Counting the bound states of the well (e^(−r) − e^(−4r))/r

In the continuum in three dimensions, H = −∇² + V(r) (ħ = 1, mass ½), with V(r) = −300(e^(−r) − e^(−4r))/r. For E = 0, −70 and −200, limit the number N(ℓ) of levels below E with angular momentum ℓ, and the total Σ(2ℓ + 1)N(ℓ).

Limits and their constants are rounded outwards to the digits shown (lower ones down, upper ones up), before being turned into whole counts. The tables' limits and the percentages come from the printed numbers.

In t = ln r, N(ℓ) counts the levels of −d²/dt² − q below −λ², where λ = ℓ + ½ and q = r²(E − V). At E = 0, q = 300r(1 − e^(−3r))e^(−r), which peaks at r ≈ 1.1. As q ≤ 105.83 ≤ 10.5², only ℓ ≤ 9 can count (Hardy). Each nodal interval needs its own share of ∫q₊^p dt, where q₊ = max(q, 0) (Bargmann for p = 1, otherwise Glaser–Martin–Grosse–Thirring):
∫q₊ dt = 225, times 1/2, gives N ≤ 112.5/λ
∫q₊² dt = 66825/4 ≈ 16706, times 3/16, gives N ≤ 3133/λ³
∫q₊⁴ dt ≈ 1.3197×10⁸, times 945/8192, gives N ≤ 15224000/λ⁷
∫√q₊ dt ≈ 31.599, times 2/π, gives N ≤ 20.12, as V is monotonic (Calogero–Cohn)
Solvable wells in t, with y ∝ r^b, give both limits. Morse's c + A(2y − y²) has ⌈(√A − √(λ² − c))/|b| − ½⌉ levels. Pöschl and Teller's c + Ay/(1 + y)² has ⌈(√(A + b²/4) − 2√(λ² − c))/b − ½⌉ levels. A negative count means none. Interval arithmetic proves:
(a) Aimed at ℓ = 6, y = √(r/1.2) allows q ≥ −149.18 + 250(2y − y²), so N ≥ ⌈31.122 − 2√(λ² + 149.18)⌉.
(b) Aimed at ℓ = 0, y = (r/0.86)^(3/2) allows q ≥ −14.29 + 380y/(1 + y)², so N ≥ ⌈12.505 − 4√(λ² + 14.29)/3⌉.
(c) Aimed at ℓ = 6, y = (r/1.1)² allows q ≤ 18.08 + 372y/(1 + y)², so N ≤ ⌈9.157 − √(λ² − 18.08)⌉ for λ² > 18.08.
(d) Aimed at ℓ = 0, y = (r/0.88)² allows q ≤ 0.02 + 640y/(1 + y)², so N ≤ ⌈12.159 − √(λ² − 0.02)⌉.
The table has the three integral limits that depend on λ, which are to be rounded down, and the lettered ones, which are to be rounded up. Then come the range that all the limits prove, Calogero and Cohn's included, and the true N from a validated node count.
ℓ | p=1 | p=2 | p=4 | (a) | (b) | (c) | (d) | proved | N
0 | 225 | 25100 | 1950000000 | 6.67 | 7.42 | none | 11.68 | 8–12 | 10
1 | 75.0 | 929 | 892000 | 6.51 | 7.08 | none | 10.67 | 8–11 | 9
2 | 45.0 | 201 | 25000 | 6.18 | 6.46 | none | 9.67 | 7–10 | 8
3 | 32.2 | 73.1 | 2370 | 5.71 | 5.63 | none | 8.67 | 6–9 | 7
4 | 25.0 | 34.4 | 408 | 5.08 | 4.66 | 7.69 | 7.67 | 6–8 | 6
5 | 20.5 | 18.9 | 99.998 | 4.33 | 3.60 | 5.67 | 6.67 | 5–6 | 5
6 | 17.4 | 11.5 | 31.1 | 3.45 | 2.47 | 4.25 | 5.67 | 4–5 | 4
7 | 15.0 | 7.43 | 11.5 | 2.45 | 1.30 | 2.98 | 4.67 | 3 | 3
8 | 13.3 | 5.11 | 4.75 | 1.36 | 0.10 | 1.80 | 3.67 | 2 | 2
9 | 11.9 | 3.66 | 2.19 | 0.17 | −1.13 | 0.67 | 2.67 | 1 | 1
The total, 385, is bracketed by 8 + 24 + 35 + 42 + 54 + 55 + 52 + 45 + 34 + 19 = 368 and 12 + 33 + 50 + 63 + 72 + 66 + 65 + 45 + 34 + 19 = 459. For ℓ ≤ 9, Bargmann alone allows 2220, and all the integrals 1052. Numerically, as λ rises from ½, N drops at λ ≈ 0.897, 2.135, 3.263, 4.320, 5.326, 6.291, 7.223, 8.128, 9.009 and 9.870. These have Σλ ≈ 56.462 and Σλ³ ≈ 3132.4, which are 50% and 99.98% of their Lieb–Thirring limits, 112.5 and 3133.

At E = −70, q = 10r(−7r + 30e^(−r) − 30e^(−4r)), which peaks at r ≈ 0.65 and vanishes at 1.23. As q ≤ 57.75 ≤ 8.5², only ℓ ≤ 7 can count. The integrals are about 84.909, 3432.9, 8083600 and 16.345, so N ≤ 42.46/λ, 643.7/λ³, 932500/λ⁷ and 10.41.
(a) Aimed at ℓ = 5, y = r/0.65 allows q ≥ −27.42 + 85(2y − y²), so N ≥ ⌈8.719 − √(λ² + 27.42)⌉.
(b) Aimed at ℓ = 0, y = (r/0.69)^(5/4) allows q ≥ −3.45 + 57(2y − y²), so N ≥ ⌈5.539 − 4√(λ² + 3.45)/5⌉.
(c) Aimed at ℓ = 5, y = (r/0.6)³ allows q ≤ 15.7 + 180y/(1 + y)², so N ≤ ⌈4.000 − 2√(λ² − 15.7)/3⌉ for λ² > 15.7.
(d) Aimed at ℓ = 0, y = (r/0.58)² allows q ≤ 0.07 + 240y/(1 + y)², so N ≤ ⌈7.263 − √(λ² − 0.07)⌉.
ℓ | p=1 | p=2 | p=4 | (a) | (b) | (c) | (d) | proved | N
0 | 84.92 | 5150 | 120000000 | 3.45 | 4.0001 | none | 6.84 | 5–7 | 5
1 | 28.4 | 191 | 54600 | 3.27 | 3.62 | none | 5.79 | 4–6 | 4
2 | 16.99 | 41.2 | 1530 | 2.91 | 3.04 | none | 4.78 | 4–5 | 4
3 | 12.2 | 15.1 | 145 | 2.42 | 2.36 | none | 3.78 | 3–4 | 3
4 | 9.44 | 7.07 | 24.96 | 1.81 | 1.64 | 2.58 | 2.78 | 2–3 | 2
5 | 7.72 | 3.87 | 6.13 | 1.12 | 0.89 | 1.46 | 1.77 | 2 | 2
6 | 6.54 | 2.35 | 1.91 | 0.37 | 0.13 | 0.57 | 0.77 | 1 | 1
7 | 5.67 | 1.53 | 0.70 | −0.43 | −0.65 | −0.24 | −0.23 | 0 | 0
The total, 111, is bracketed by 5 + 12 + 20 + 21 + 18 + 22 + 13 = 111 and 7 + 18 + 25 + 28 + 27 + 22 + 13 = 140.

At E = −200, q = 100r(−2r + 3e^(−r) − 3e^(−4r)), which peaks at r ≈ 0.40 and vanishes at 0.666. As q ≤ 24.22 ≤ 5.5², only ℓ ≤ 4 can count. The integrals are about 31.742, 529.99, 217420 and 9.6401, so N ≤ 15.88/λ, 99.38/λ³, 25090/λ⁷ and 6.14.
(a) Aimed at ℓ = 3, y = (r/0.4)^(5/4) allows q ≥ −7.18 + 31(2y − y²), so N ≥ ⌈3.954 − 4√(λ² + 7.18)/5⌉.
(b) Aimed at ℓ = 0, y = (r/0.4)^(3/2) allows q ≥ −0.84 + 25(2y − y²), so N ≥ ⌈17/6 − 2√(λ² + 0.84)/3⌉.
(c) Aimed at ℓ = 3, y = (r/0.37)³ allows q ≤ 4.97 + 80y/(1 + y)², so N ≤ ⌈2.524 − 2√(λ² − 4.97)/3⌉ for λ² > 4.97.
(d) Aimed at ℓ = 0, y = (r/0.29)^(5/2) allows q ≤ 0.14 + 128y/(1 + y)², so N ≤ ⌈4.054 − 4√(λ² − 0.14)/5⌉.
ℓ | p=1 | p=2 | p=4 | (a) | (b) | (c) | (d) | proved | N
0 | 31.8 | 796 | 3220000 | 1.77 | 2.13 | none | 3.79 | 3–4 | 3
1 | 10.6 | 29.5 | 1470 | 1.49 | 1.66 | none | 2.90 | 2–3 | 2
2 | 6.36 | 6.37 | 41.2 | 1.02 | 1.05 | 1.77 | 2.08 | 2 | 2
3 | 4.54 | 2.32 | 3.90 | 0.42 | 0.42 | 0.73 | 1.28 | 1 | 1
4 | 3.53 | 1.10 | 0.68 | −0.24 | −0.23 | −0.08 | 0.47 | 0 | 0
The total, 26, is bracketed by 3 + 6 + 10 + 7 = 26 and 4 + 9 + 10 + 7 = 30.